Order of two Bloch levels at M in a hexagonal lattice with space group P6₃/m

A particle in the infinite continuum has H = −∇² + V, with

V = 0.1 C₁ − 0.3 C₂ + 0.2 C₃
C₁ = cos x + cos y + cos(x − y)
C₂ = [sin x − sin y − sin(x − y)] sin z
C₃ = [sin(2x − y) − sin(x − 2y) − sin(x + y)] sin z

The coordinates are the phases bᵢ·r of the cell's reciprocal basis, so ∇² = ∂x² + ∂x∂y + ∂y² + 0.5∂z², with energies in units of ħ²b₁²/2m. Reciprocal vectors G = (h, j, l) have integer entries, and |G|² = h² + hj + j² + 0.5l².

At Bloch vector k = (1/2, 0, 0), sector A is even under (x, y, z) → (x, y, −z + π), and odd under (−x, −y, z + π). Sector B is even under (−x, −y, −z) and (x, y, −z + π). Bound their lowest levels, E_A and E_B, and Δ = E_B − E_A.

Bounds are rounded outwards (lower ones down, upper ones up), and each term in a sum's upper bound is rounded up. Percentages, and bounds on Δ for this V, come from the printed numbers.

Term by term V ≥ −(0.1×3 + 0.3×3 + 0.2×3) = −1.8, and subdividing the cell proves V ≥ v = −0.93.

Sector A has symmetrized waves of kinetic energy 0.25, 0.75, 0.75, …, of which 13 are needed.

function | kinetic energy t | mean square
f₁ = sin(x/2) | 0.25 | 1/2
f₂ = cos(x/2) sin z | 0.75 | 1/4
f₃ = cos(x/2 − y) sin z | 1.25 | 1/4
f₄ = sin(3x/2 − y) | 1.75 | 1/2
f₅ = sin(x/2 + y) | 1.75 | 1/2
f₆ = sin(3x/2) | 2.25 | 1/2
f₇ = cos(3x/2 − y) sin z | 2.25 | 1/4
f₈ = cos(x/2 + y) sin z | 2.25 | 1/4
f₉ = cos(3x/2) sin z | 2.75 | 1/4
f₁₀ = cos(3x/2 − 2y) sin z | 3.75 | 1/4
f₁₁ = cos(x/2 − 2y) sin z | 3.75 | 1/4
f₁₂ = cos(5x/2 − y) sin z | 5.25 | 1/4
f₁₃ = cos(3x/2 + y) sin z | 5.25 | 1/4

C₁f₁ = −(1/2) f₁ + (1/2) f₄ + (1/2) f₅ + (1/2) f₆
C₂f₁ = (1/2) f₂ − f₃ + (1/2) f₇ + (1/2) f₈ − (1/2) f₉
C₃f₁ = (1/2) f₇ − (1/2) f₈ + (1/2) f₁₀ − (1/2) f₁₁ − (1/2) f₁₂ + (1/2) f₁₃
Vf₁ = −0.05 f₁ − 0.15 f₂ + 0.3 f₃ + 0.05 f₄ + 0.05 f₅ + 0.05 f₆ − 0.05 f₇ − 0.25 f₈ + 0.15 f₉ + 0.1 f₁₀ − 0.1 f₁₁ − 0.1 f₁₂ + 0.1 f₁₃

So f₁ has energy θ = 0.25 − 0.05 = 0.2, and squared couplings (after normalization) w₂ = 0.15²/2 = 0.01125, w₃ = 0.3²/2 = 0.045, w₄ = 0.05² = 0.0025, w₅ = 0.05² = 0.0025, w₆ = 0.05² = 0.0025, w₇ = 0.05²/2 = 0.00125, w₈ = 0.25²/2 = 0.03125, w₉ = 0.15²/2 = 0.01125, w₁₀ = 0.1²/2 = 0.005, w₁₁ = 0.1²/2 = 0.005, w₁₂ = 0.1²/2 = 0.005 and w₁₃ = 0.1²/2 = 0.005. W = V − v is nonnegative with mean 0.88 in f₁, so Cauchy–Schwarz gives W ≥ |Wf₁⟩⟨Wf₁|/⟨f₁, Wf₁⟩ (Aronszajn). This rank-one term lifts the lowest level of −∇² + v from −0.68 to at least E, for any E between that and the next level, −0.18, at which Σ w/(t + v − E) ≤ 0.88²/(E + 0.68) − 0.88. At E = −0.2 the left side is 0.01125/0.02 + 0.045/0.52 + 0.005/1.02 + 0.035/1.52 + 0.01125/2.02 + 0.01/3.02 + 0.01/4.52 ≤ 0.563 + 0.087 + 0.005 + 0.024 + 0.006 + 0.004 + 0.003 = 0.692 and the right is at least 0.733, so E_A ≥ −0.2. V averages 0 in f₃, so f₁ + u f₃ has energy (0.2 + 0.3 u + 0.625 u²)/(1 + 0.5 u²), and u = −0.27 gives E_A ≤ 0.16.

Sector B starts at t = 0.25, 0.75, 0.75, …, of which 13 are needed.

function | t | mean square
g₁ = cos(x/2) | 0.25 | 1/2
g₂ = sin(x/2) sin z | 0.75 | 1/4
g₃ = cos(x/2 − y) | 0.75 | 1/2
g₄ = cos(3x/2 − y) | 1.75 | 1/2
g₅ = cos(x/2 + y) | 1.75 | 1/2
g₆ = cos(3x/2) | 2.25 | 1/2
g₇ = sin(3x/2 − y) sin z | 2.25 | 1/4
g₈ = sin(x/2 + y) sin z | 2.25 | 1/4
g₉ = sin(3x/2) sin z | 2.75 | 1/4
g₁₀ = sin(3x/2 − 2y) sin z | 3.75 | 1/4
g₁₁ = sin(x/2 − 2y) sin z | 3.75 | 1/4
g₁₂ = sin(5x/2 − y) sin z | 5.25 | 1/4
g₁₃ = sin(3x/2 + y) sin z | 5.25 | 1/4

C₁g₁ = (1/2) g₁ + g₃ + (1/2) g₄ + (1/2) g₅ + (1/2) g₆
C₂g₁ = (1/2) g₂ − (1/2) g₇ − (1/2) g₈ + (1/2) g₉
C₃g₁ = (1/2) g₇ − (1/2) g₈ − (1/2) g₁₀ − (1/2) g₁₁ + (1/2) g₁₂ − (1/2) g₁₃
Vg₁ = 0.05 g₁ − 0.15 g₂ + 0.1 g₃ + 0.05 g₄ + 0.05 g₅ + 0.05 g₆ + 0.25 g₇ + 0.05 g₈ − 0.15 g₉ − 0.1 g₁₀ − 0.1 g₁₁ + 0.1 g₁₂ − 0.1 g₁₃

Here θ = 0.25 + 0.05 = 0.3, and w₂ = 0.15²/2 = 0.01125, w₃ = 0.1² = 0.01, w₄ = 0.05² = 0.0025, w₅ = 0.05² = 0.0025, w₆ = 0.05² = 0.0025, w₇ = 0.25²/2 = 0.03125, w₈ = 0.05²/2 = 0.00125, w₉ = 0.15²/2 = 0.01125, w₁₀ = 0.1²/2 = 0.005, w₁₁ = 0.1²/2 = 0.005, w₁₂ = 0.1²/2 = 0.005 and w₁₃ = 0.1²/2 = 0.005. Now W has mean 0.98, and E = −0.21 lies between −0.68 and −0.18. The sum is 0.02125/0.03 + 0.005/1.03 + 0.035/1.53 + 0.01125/2.03 + 0.01/3.03 + 0.01/4.53 ≤ 0.709 + 0.005 + 0.023 + 0.006 + 0.004 + 0.003 = 0.750, against 0.98²/0.47 − 0.98 ≥ 1.063, so E_B ≥ −0.21. V averages −0.05 in g₂, so g₁ + u g₂ has energy (0.3 − 0.15 u + 0.35 u²)/(1 + 0.5 u²), and u = 0.35 gives E_B ≤ 0.28.

So far −0.37 ≤ Δ ≤ 0.48, which leaves the order open. Now let P project on a sector's n functions of least kinetic energy, listed above or not. Ritz's upper bound ignores the rest. Schur's lower bound keeps the couplings to them, but lowers V to −0.93 among them. Aronszajn's lowers W = V + 0.93 ≥ 0 to WP(PWP)⁻¹PW, and also bounds the second level, which Temple's inequality needs.

sector | n | Ritz (upper) | Schur | Aronszajn | Temple | (upper − best lower)/splitting | time
A | 1 | 0.20 | −0.22 | −0.20 | no bound | 462% | 4 ms
A | 3 | 0.19 | −0.02 | 0.01 | −0.25 | 208% | 4 ms
A | 10 | 0.110 | 0.092 | 0.093 | 0.037 | 20% | 5 ms
A | 22 | 0.1001 | 0.0971 | 0.0971 | 0.0784 | 3.5% | 7 ms
A | 50 | 0.097671 | 0.097611 | 0.097612 | 0.096829 | 0.068% | 12 ms
A | 113 | 0.09761704 | 0.09761672 | 0.09761672 | 0.09760914 | 0.00037% | 32 ms
B | 1 | 0.30 | −0.23 | −0.21 | no bound | 589% | 6 ms
B | 3 | 0.226 | 0.157 | 0.164 | −0.787 | 72% | 5 ms
B | 10 | 0.196 | 0.179 | 0.180 | 0.073 | 18% | 7 ms
B | 22 | 0.1865 | 0.1837 | 0.1838 | 0.1512 | 3.1% | 7 ms
B | 50 | 0.184269 | 0.184226 | 0.184227 | 0.183142 | 0.048% | 15 ms
B | 113 | 0.18423047 | 0.18423010 | 0.18423010 | 0.18421469 | 0.00043% | 38 ms

Hence 0.08661306 ≤ Δ ≤ 0.08661375, and A is lower. Among all the levels at this k (uncertified), E_A is band 1 and E_B is band 2.

First-order perturbation theory gives Δ = 0.1. Second order gives 0.2 − 0.01125/0.5 − 0.045/1 − 0.005/1.5 − 0.035/2 − 0.01125/2.5 − 0.01/3.5 − 0.01/5 ≈ 0.1023 for A, which is provably too high, by about 5.4% of |Δ|. For B it gives 0.3 − 0.02125/0.5 − 0.005/1.5 − 0.035/2 − 0.01125/2.5 − 0.01/3.5 − 0.01/5 ≈ 0.2273, which is provably too high, by about 50% of |Δ|.

By Hellmann–Feynman, ⟨C⟩ is a level's slope in that term's amplitude. The means in the converged states are uncertified, and the last column is proved.

term | mean in f₁ | in state A | in g₁ | in state B | Δ without the term
C₁ | −1/2 | −0.65 | 1/2 | −0.34 | [0.0358, 0.0359]
C₂ | 0 | 0.58 | 0 | 0.58 | [0.0789, 0.0790]
C₃ | 0 | −0.08 | 0 | −0.09 | [0.0872, 0.0873]